A donor in a parabolic dot

The confinement has ω_x = 0.5, ω_y = 0.5 and ω_z = 4. In effective atomic units and without spin, H = ½p² + 0.125x² + 0.125y² + 8z² − 1/r. Enclose E, the lowest level with L_z = m = 1 and even parity under z → −z, in the 3D continuum.

Bounds, including intermediate ones, are rounded outwards (lower ones down, upper ones up). Gaps and percentages come from the printed numbers.

Expanded, H = H₀ − 1/r with H₀ = ½p² + 0.125ρ² + 8z², where ρ² = x² + y². Its transverse frequency is 0.5. Its spectrum in the sector starts at E₀ = 2·0.5 + 0.5·4 = 3.

Dropping the harmonic terms leaves the Coulomb level n = 2, so E ≥ −1/8. The tangent 0.125ρ² ≥ 0.433 − 0.375/ρ² turns |m| = 1 into 0.5 and n into 1.5, so dropping the well in z, E ≥ 0.2107. Giving 0.13p² to the attraction puts its level n = 2 at −0.125/0.26. Then H₀ − 0.13p² starts at 3·√0.74 ≥ 2.5806. Together, E ≥ 2.0998. From above, the trial function r e^(−λr) with nℓ = 2p has ⟨H⟩ = 0.5λ² − 0.5λ + 12.75/λ², and λ = 2.4 gives E ≤ 3.8936.

To prove E ≥ ε, show that H − ε has no negative eigenvalue. For a share t of the kinetic energy, write H − ε = [t(p² + λ²)/2 − 1/r] + W. The bracket is diagonal in the Sturmians, which are Coulomb functions with the common exponent λ and ⟨1/r⟩ = 1. Its entries are tλn − 1, with n = radial nodes + ℓ + 1, so only the first few are negative. If W ≥ 0, then W ≥ WP(PWP)⁻¹PW for any projector P (Aronszajn), and with P on a few Sturmians that leaves a finite matrix. For one function φ, with w = ⟨s, Wφ⟩ on each Sturmian s, the determinant changes sign, so that one negative eigenvalue is lifted, if ⟨φ, Wφ⟩ + Σw²/(tλn − 1) < 0. Sturmians left out of a table have w = 0.

Take t = 0.131, λ = 3 and ε = 2.2. Then H₀ − 0.0655p² starts at 3·√0.869 ≥ 2.7966. That is at least ε + tλ²/2 = 2.7895, so W ≥ 0. For the single Sturmian φ with nℓ = 2p,
  Wφ = [5.214/r − 6.7 + 0.125ρ² + 8z²]φ.
The table has each operator's element between s and φ at λ = 1. By scaling, w is their sum with the weights −6.7/3 ≈ −2.2333, 0.125/3³ ≈ 0.0046296 and 8/3³ ≈ 0.29630, plus 5.214 for s = φ.
s (nℓ) | overlap | ρ² | z² | w | tλn − 1 | w²/(tλn − 1)
2p | 2 | 12 | 3 | 1.692 | −0.214 | −13.38
3p | −1 | −18 | −9/2 | 0.8166 | 0.179 | 3.725
4p | 0 | 18√10/5 | 9√10/10 | 0.8960 | 0.572 | 1.404
4f | 0 | −8√15/5 | 8√15/5 | 1.807 | 0.572 | 5.708
5p | 0 | −6√5/5 | −3√5/10 | −0.2112 | 0.965 | 0.04622
5f | 0 | 2√30/5 | −2√30/5 | −0.6390 | 0.965 | 0.4231
The last column and ⟨φ, Wφ⟩ = 1.692 add up to −0.38 < 0. That lifts the bracket's only negative entry, so E ≥ 2.2.

Now P takes all Sturmians with n ≤ N. The upper bound is Rayleigh–Ritz's in the same shells, with its own λ, and both are checked in interval arithmetic.
N | functions | λ | t | lower | upper | gap/binding | seconds, given λ
2 | 1 | 2.9 | 0.137 | 2.21 | 3.9 | 2.6 | 0.009
3 | 2 | 2.3 | 0.177 | 2.25 | 3.7 | 2.2 | 0.03
4 | 4 | 3.5 | 0.094 | 2.273 | 2.78 | 0.77 | 0.008
6 | 9 | 4 | 0.072 | 2.313 | 2.48 | 0.25 | 0.02
8 | 16 | 3 | 0.111 | 2.3291 | 2.386 | 0.086 | 0.03
11 | 30 | 4 | 0.06955 | 2.3372 | 2.352 | 0.022 | 0.04
15 | 56 | 5 | 0.04718 | 2.33854 | 2.3398 | 0.0019 | 0.05
21 | 110 | 6 | 0.03389 | 2.338706 | 2.338759 | 8.0e-5 | 0.1
29 | 210 | 8 | 0.01973 | 2.3387360 | 2.33874015 | 6.3e-6 | 0.4
41 | 420 | 8 | 0.019 | 2.3387400706 | 2.3387400717 | 1.7e-9 | 0.5
The binding energy obeys 0.6612599283 ≤ E₀ − E ≤ 0.6612599294, and relative gaps use its lower end. The earlier lower bounds fall short of the best upper one by 373% (free atom), 322% (tangent), 36% (shared kinetic energy) and 21% (one-function projection).

Keeping only the lowest angular momenta, at N = 21 and the same λ, with t searched afresh:
max ℓ | its weight in ψ at N = 41 (uncertified) | lower | upper
1 | 0.7556 | 2.12 | 3.6
3 | 0.1842 | 2.271 | 2.72
5 | 0.0457 | 2.314 | 2.47
7 | 0.0110 | 2.3306 | 2.380
9 | 0.0026 | 2.3362 | 2.352

The best Ritz function's moments (uncertified), with the first trial's in brackets, are ⟨1/r⟩ ≈ 0.726 (1.20), ⟨ρ²⟩ ≈ 2.92 (1.04) and ⟨z²⟩ ≈ 0.123 (0.260).

Other levels, bounded the same way:
sector | level | lower | upper | level − E ≥ | ≤
m = 0, even in z | 1 | 1.14775 | 1.14776 | −1.19100 | −1.19098
m = 0, odd in z | 1 | 5.53321 | 5.53324 | 3.19446 | 3.19450
m = 1, odd in z | 1 | 6.39507 | 6.39508 | 4.05632 | 4.05634

Varying a factor on the confining frequencies:
factor | E₀ | binding at least | at most
0.3 | 0.9 | 0.39360 | 0.39361
0.7 | 2.1 | 0.56395 | 0.56399
1 | 3 | 0.66125 | 0.66126
1.4 | 4.2 | 0.77077 | 0.77082